Six-state clock model on the edge-decorated honeycomb lattice, with J₁ and J₂

The infinite edge-decorated honeycomb lattice has sites (2,0), (0,2) of type A and (3,0), (1,1), (0,3) of type B, repeated with periods (2,2) and (−2,4), with metric R² = x² + xy + y². Each site has an angle φ that is a multiple of 60°, and H = Σ 2J cos(φᵢ − φⱼ), counting each pair once, with couplings labelled by symmetry class.

class | R² | example | pairs per site
1 | 1 | (2,0) to (1,1), A–B | 6/5
2 | 3 | (3,0) to (1,1), B–B | 6/5

Bound the ground-state energy per site, E₀, for (J₁, J₂) = (−2, 1) and (1, 1).

With spatial averages C = ⟨2cos(φᵢ − φⱼ)⟩, the energy per site is E = (6/5)J₁C₁ + (6/5)J₂C₂. An inequality that holds in every state of a small cluster can be averaged over all the cluster's symmetry images. That makes it a linear constraint on these moments in any configuration, periodic or not. Below, a, b, c, … are the values on a cluster's sites, in order, and brackets give the classes of their pairs. Each step adds a constraint that the last optimum violates, and minimizes E again. The steps were picked from a wider search, with the final certificate known.

For (−2, 1), E = −(12/5)C₁ + (6/5)C₂. Term by term, E ≥ −36/5 at the moments (C₁, C₂) = (2, −2).
On the triangle a (2,0), b (3,0), c (1,1) [ab, ac in class 1; bc in 2], with [ab] for 2cos(a − b), −3[ab] − 3[ac] + 2[bc] ≥ −8 in all 6³ states, so L₁ = 4 − 3C₁ + C₂ ≥ 0. It was −4 at the last optimum; now linear programming gives E ≥ −4 at (2/3, −2).
On the equilateral triangle a (2,−1), b (3,0), c (1,1) [all pairs in class 2], [ab] + [ac] + [bc] ≥ −3 in all 6³ states, so L₂ = 1 + C₂ ≥ 0. It was −1; now E ≥ −18/5 at (1, −1).
On the centred triangle a (2,−1), b (2,0), c (3,0), d (1,1) [ab, bc, bd in 1; ac, ad, cd in 2], −3[ab] + 2[ac] + 2[ad] − 3[bc] − 3[bd] + 2[cd] ≥ −10 in all 6⁴ states, so L₃ = 10 − 9C₁ + 6C₂ ≥ 0. It was −5; now E ≥ −44/15 at (14/9, 2/3).
On the sites of L₃, −5[ab] + 2[ac] + 2[ad] − 5[bc] − 5[bd] + 2[cd] ≥ −18 in all 6⁴ states, so L₄ = 6 − 5C₁ + 2C₂ ≥ 0. It was −4/9; now E ≥ −14/5 at (4/3, 1/3).
The certificate is E + 14/5 = (1/10)L₃ + (3/10)L₄, in which no term is negative. From above, a search of periodic cells suggests φ = 180° at (0,3); φ = 60° at (1,1); otherwise φ = 120°, with periods (2,2), (−2,4) (5-site cell). Per cell 2cos(φᵢ − φⱼ) sums to 8 over 6 and 2 over 6 pairs, which matches the optimum, so E₀ = −14/5.
Relative to the ordering energy (a uniformly random configuration’s energy minus this one’s), 14/5, the gap went 157%, 43%, 29%, 4.8%, 0, and dropping one constraint reopens it to 11% (L₃) or 4.8% (L₄). For general couplings the multipliers are (2J₁ + 5J₂)/10 on L₃ and (−6J₁ − 9J₂)/10 on L₄. Varying J₂ alone, the proof holds for 4/5 ≤ J₂ ≤ 4/3. Below 4/5 the structure is beaten by φ = 0° everywhere, with moments (2, 2). Above 4/3 it is beaten by φ = 180° at (1,1); φ = 0° at (0,3); otherwise φ = 60°, with periods (2,2), (−2,4) (5-site cell), with moments (2/3, −2/3).

For (1, 1), E = (6/5)C₁ + (6/5)C₂. With L₁ to L₄, E ≥ −18/5 at (−2, −1).
On the sites of L₁, 3[ab] + 3[ac] + 2[bc] ≥ −8 in all 6³ states, so L₅ = 4 + 3C₁ + C₂ ≥ 0. It was −3; now E ≥ −12/5 at (−1, −1).
On the sites of L₃, 3[ab] + 2[ac] + 2[ad] + 3[bc] + 3[bd] + 2[cd] ≥ −10 in all 6⁴ states, so L₆ = 10 + 9C₁ + 6C₂ ≥ 0. It was −5; now E ≥ −26/15 at (−4/9, −1).
On the sites of L₃, [ab] + 2[ac] + 2[ad] + [bc] + [bd] + 2[cd] ≥ −6 in all 6⁴ states, so L₇ = 2 + C₁ + 2C₂ ≥ 0. It was −4/9; now E ≥ −8/5 at (−2/3, −2/3).
The certificate is E + 8/5 = (1/10)L₆ + (3/10)L₇. Take φ = 180° at (1,1); φ = 120° at (3,0); φ = 0° at (0,3); otherwise φ = 300°, with periods (2,2), (−2,4) (5-site cell). Per cell 2cos(φᵢ − φⱼ) sums to −4 over 6 and −4 over 6 pairs, which matches the optimum, so E₀ = −8/5.
Relative to the ordering energy, 8/5, the gap went 125%, 50%, 8.3%, 0, and dropping one constraint reopens it to 20% (L₆) or 8.3% (L₇). As C₂ = −2/3 − (1/12)L₆ + (3/4)L₇, any configuration within ε of E₀ has −2/3 − (5/6)ε ≤ C₂ ≤ −2/3 + (5/2)ε.

The searches whose results were kept took 0.07 s.